A one-particle bond with moving nuclei: masses 3, 3 and 1 and charges 0.8, 0.8 and −1

In the 3D continuum (ħ = 1), three particles with masses 3, 3 and 1 and charges 0.8, 0.8 and −1 have
H = p₁²/6 + p₂²/6 + p₃²/2 + 0.64/r₁₂ − 0.8/r₁₃ − 0.8/r₂₃.
E is the bottom of the spectrum at zero total momentum, with no exchange symmetry imposed.

Final and intermediate bounds are rounded outwards (lower ones down, upper ones up) unless uncertified, with their coefficients and those of P rounded in the safe direction. Gaps come from the printed bounds.

1. Trial states. Any state's mean energy bounds E from above. With R = r₁₂, take ψ² = Rⁿ exp(−r₁₃ − r₂₃ − (b − 1)R). Integrating out particle 3 leaves R the weight (3 + 3R + R²)Rⁿ⁺²e^(−bR), and a factor 1/r₁₃ replaces the bracket by 3 + 3R. Below, the integrals are in units of n!/bⁿ⁺¹. By parts, ψ = e^(−F) has ⟨pᵢ²⟩ = ⟨∇ᵢ²F⟩/2. With ⟨1/r₂₃⟩ = ⟨1/r₁₃⟩, that gives ⟨p₃²⟩ = ⟨1/r₁₃⟩ and ⟨p₁²⟩ = ⟨p₂²⟩ = ⟨2/r₁₃ + 2(b − 1)/R − n/R²⟩/4. The kinetic energy is T = (2/3)⟨1/r₁₃⟩ + (2(b − 1)⟨1/R⟩ − n⟨1/R²⟩)/12, and the net attraction is V = 1.6⟨1/r₁₃⟩ − 0.64⟨1/R⟩. The best dilation gives −V²/(4T). A scan up to n = 24 suggests the last of these:
n = 0, b = 1.1: the norm is 6/1.1² + 18/1.1³ + 24/1.1⁴ ≈ 34.8747, and ⟨1/r₁₃⟩ ≈ (6/1.1² + 18/1.1³)/34.8747 ≈ 0.52996 and ⟨1/R⟩ ≈ (3/1.1 + 6/1.1² + 6/1.1³)/34.8747 ≈ 0.34965.
So T ≤ 0.35914, V ≥ 0.62416 and E ≤ −0.62416²/(4·0.35914) ≤ −0.2711.
n = 2, b = 1.8: the norm is 36/1.8² + 180/1.8³ + 360/1.8⁴ ≈ 76.2689, and ⟨1/r₁₃⟩ ≈ (36/1.8² + 180/1.8³)/76.2689 ≈ 0.55036, ⟨1/R⟩ ≈ (9/1.8 + 36/1.8² + 60/1.8³)/76.2689 ≈ 0.34613 and ⟨1/R²⟩ ≈ (3 + 9/1.8 + 12/1.8²)/76.2689 ≈ 0.15345.
So T ≤ 0.38749, V ≥ 0.65905 and E ≤ −0.65905²/(4·0.38749) ≤ −0.2802.

2. Fixed nuclei, from below. Dropping p₁² and p₂² can only lower E (Brattsev and Epstein). With r₁ and r₂ for r₁₃ and r₂₃, in units of length 5/4, E is at least 0.64 times the least value of ε + 0.8/R, where ε is the lowest level of h = −∇²/2 − 1/r₁ − 1/r₂ with centres R apart. Put ξ = (r₁ + r₂)/R, η = (r₂ − r₁)/R, x = η² and ψ = (ξ + c)^σ·e^(−pξ)P(x), with σ = 2R/(2p) − 1. Then hψ/ψ + 2p²/R² = (GP/P − f)/(2r₁r₂), where y = 1/(ξ + c),
f = σ[2pc + σ + 1 − 2(p(c² − 1) + cσ)y + (σ − 1)(c² − 1)y²] and GP = (1 − x)(p²P − 2P′ − 4xP″) + 4xP′.
By Barta's inequality, P > 0 and GP ≥ P·max f prove that h is at least −2p²/R². P comes from the power series, and a polynomial is nonnegative on [0, 1] if its coefficients' running sums are.
R = 1.1, p = 0.928: σ = 2.2/1.856 − 1 ≈ 0.18534, and c = 0.92 gives f ≤ 0.5362 − 0.0103y + 0.0232y² ≤ 0.5372 for 0 < y ≤ 1/1.92. P = 1 + 0.16x has GP − 0.5372P = 0.003984 + 0.15065344x − 0.13778944x² ≥ 0. So R²ε ≥ −1.722368.
R = 2.2, p = 1.61: σ = 4.4/3.22 − 1 ≈ 0.36646, and c = 0.9 gives f ≤ 1.563 − 0.017y + 0.045y² ≤ 1.567 for 0 < y ≤ 1/1.9. P = 1 + 0.51x + 0.08x² has GP − 1.567P = 0.0051 + 0.030701x + 0.360037x² − 0.207368x³ ≥ 0. So R²ε ≥ −5.1842.
R = 4.3, p = 2.68: σ = 8.6/5.36 − 1 ≈ 0.60448, and c = 0.9 gives f ≤ 3.886 − 0.042y + 0.046y² ≤ 3.886 for 0 < y ≤ 1/1.9. P = 1 + 1.64x + 0.67x² + 0.12x³ has GP − 3.886P = 0.0164 + 0.023696x + 0.229452x² + 0.62336x³ − 0.861888x⁴ ≥ 0. So R²ε ≥ −14.3648.

3. Between those distances. R²ε is concave, since in units of R the operator R²h is linear in R. So it lies above its chords, and for U = ε + 0.8/R:
R ≤ 0.64: the united atom gives R²ε ≥ −2R², and U ≥ −0.75.
0.64 to 1.1: R²ε ≥ 0.437 − 1.964R, so U ≥ 0.437/R² − 1.164/R ≥ −0.776, with the minimum at R ≈ 0.751.
1.1 to 2.2: R²ε ≥ 1.740 − 3.148R, so U ≥ 1.740/R² − 2.348/R ≥ −0.793, with the minimum at R ≈ 1.48.
2.2 to 4.3: R²ε ≥ 4.434 − 4.372R, so U ≥ 4.434/R² − 3.572/R ≥ −0.720, with the minimum at R ≈ 2.48.
R ≥ 4.3: ε rises with R (Lieb and Simon), so U ≥ −14.3648/4.3² ≥ −0.777.
So E ≥ −0.64·0.793 ≥ −0.5076.

Result: −0.5076 ≤ E ≤ −0.2802. The gap is 81.2% of the trial state's total binding, 0.2802. The continuum starts with the atom of particles 1 and 3, at −(3/4)·0.8²/2 = −0.24. So the system is bound by at least 0.0402, against 0.0311 from n = 0. The exact fixed-nucleus curve, which guided each R and p, would give −0.458 as the lower bound (uncertified).

Second case. Three particles with masses 3, 3 and 1 and charges 0.9, 0.9 and −1 have
H = p₁²/6 + p₂²/6 + p₃²/2 + 0.81/r₁₂ − 0.9/r₁₃ − 0.9/r₂₃.

1. Trial states. The kinetic energy is T = (2/3)⟨1/r₁₃⟩ + (2(b − 1)⟨1/R⟩ − n⟨1/R²⟩)/12, and the net attraction is V = 1.8⟨1/r₁₃⟩ − 0.81⟨1/R⟩. The best dilation gives −V²/(4T). A scan up to n = 24 suggests the last of these:
n = 0, b = 1.03: the norm is 6/1.03² + 18/1.03³ + 24/1.03⁴ ≈ 43.45181, and ⟨1/r₁₃⟩ ≈ (6/1.03² + 18/1.03³)/43.45181 ≈ 0.509257 and ⟨1/R⟩ ≈ (3/1.03 + 6/1.03² + 6/1.03³)/43.45181 ≈ 0.323555.
So T ≤ 0.34113, V ≥ 0.65458 and E ≤ −0.65458²/(4·0.34113) ≤ −0.3140.
n = 2, b = 1.7: the norm is 36/1.7² + 180/1.7³ + 360/1.7⁴ ≈ 92.19717, and ⟨1/r₁₃⟩ ≈ (36/1.7² + 180/1.7³)/92.19717 ≈ 0.532492, ⟨1/R⟩ ≈ (9/1.7 + 36/1.7² + 60/1.7³)/92.19717 ≈ 0.324992 and ⟨1/R²⟩ ≈ (3 + 9/1.7 + 12/1.7²)/92.19717 ≈ 0.134997.
So T ≤ 0.37042, V ≥ 0.69524 and E ≤ −0.69524²/(4·0.37042) ≤ −0.3262.

2. Fixed nuclei, from below. With r₁ and r₂ for r₁₃ and r₂₃, in units of length 10/9, E is at least 0.81 times the least value of ε + 0.9/R, where ε is the lowest level of h = −∇²/2 − 1/r₁ − 1/r₂ with centres R apart.
R = 1.1, p = 0.928: σ = 2.2/1.856 − 1 ≈ 0.18534, and c = 0.92 gives f ≤ 0.5362 − 0.0103y + 0.0232y² ≤ 0.5372 for 0 < y ≤ 1/1.92. P = 1 + 0.16x has GP − 0.5372P = 0.003984 + 0.15065344x − 0.13778944x² ≥ 0. So R²ε ≥ −1.722368.
R = 2.5, p = 1.77: σ = 5/3.54 − 1 ≈ 0.41243, and c = 0.9 gives f ≤ 1.897 − 0.028y + 0.047y² ≤ 1.897 for 0 < y ≤ 1/1.9. P = 1 + 0.617x + 0.111x² has GP − 1.897P = 0.0019 − 0.0003497x + 0.4241856x² − 0.3477519x³ ≥ 0. So R²ε ≥ −6.2658.
R = 6.2, p = 3.6: σ = 12.4/7.2 − 1 ≈ 0.72222, and c = 0.9 gives f ≤ 5.924 + 0.050y + 0.039y² ≤ 5.962 for 0 < y ≤ 1/1.9. P = 1 + 3.49x + 2.7x² + 0.92x³ + 0.18x⁴ has GP − 5.962P = 0.018 + 0.00302x + 0.0642x² + 0.00616x³ + 2.29644x⁴ − 2.3328x⁵ ≥ 0. So R²ε ≥ −25.92.

3. Between those distances. R²ε is concave, since in units of R the operator R²h is linear in R. So it lies above its chords, and for U = ε + 0.9/R:
R ≤ 0.68: the united atom gives R²ε ≥ −2R², and U ≥ −0.677.
0.68 to 1.1: R²ε ≥ 0.366 − 1.899R, so U ≥ 0.366/R² − 0.999/R ≥ −0.682, with the minimum at R ≈ 0.733.
1.1 to 2.5: R²ε ≥ 1.848 − 3.246R, so U ≥ 1.848/R² − 2.346/R ≥ −0.745, with the minimum at R ≈ 1.58.
2.5 to 6.2: R²ε ≥ 7.014 − 5.312R, so U ≥ 7.014/R² − 4.412/R ≥ −0.694, with the minimum at R ≈ 3.18.
R ≥ 6.2: ε rises with R (Lieb and Simon), so U ≥ −25.92/6.2² ≥ −0.675.
So E ≥ −0.81·0.745 ≥ −0.6035.

Result: −0.6035 ≤ E ≤ −0.3262. The gap is 85.0% of the trial state's total binding, 0.3262. The continuum starts with the atom of particles 1 and 3, at −(3/4)·0.9²/2 = −0.30375. So the system is bound by at least 0.0224, against 0.0102 from n = 0. The exact fixed-nucleus curve would give −0.531 as the lower bound (uncertified).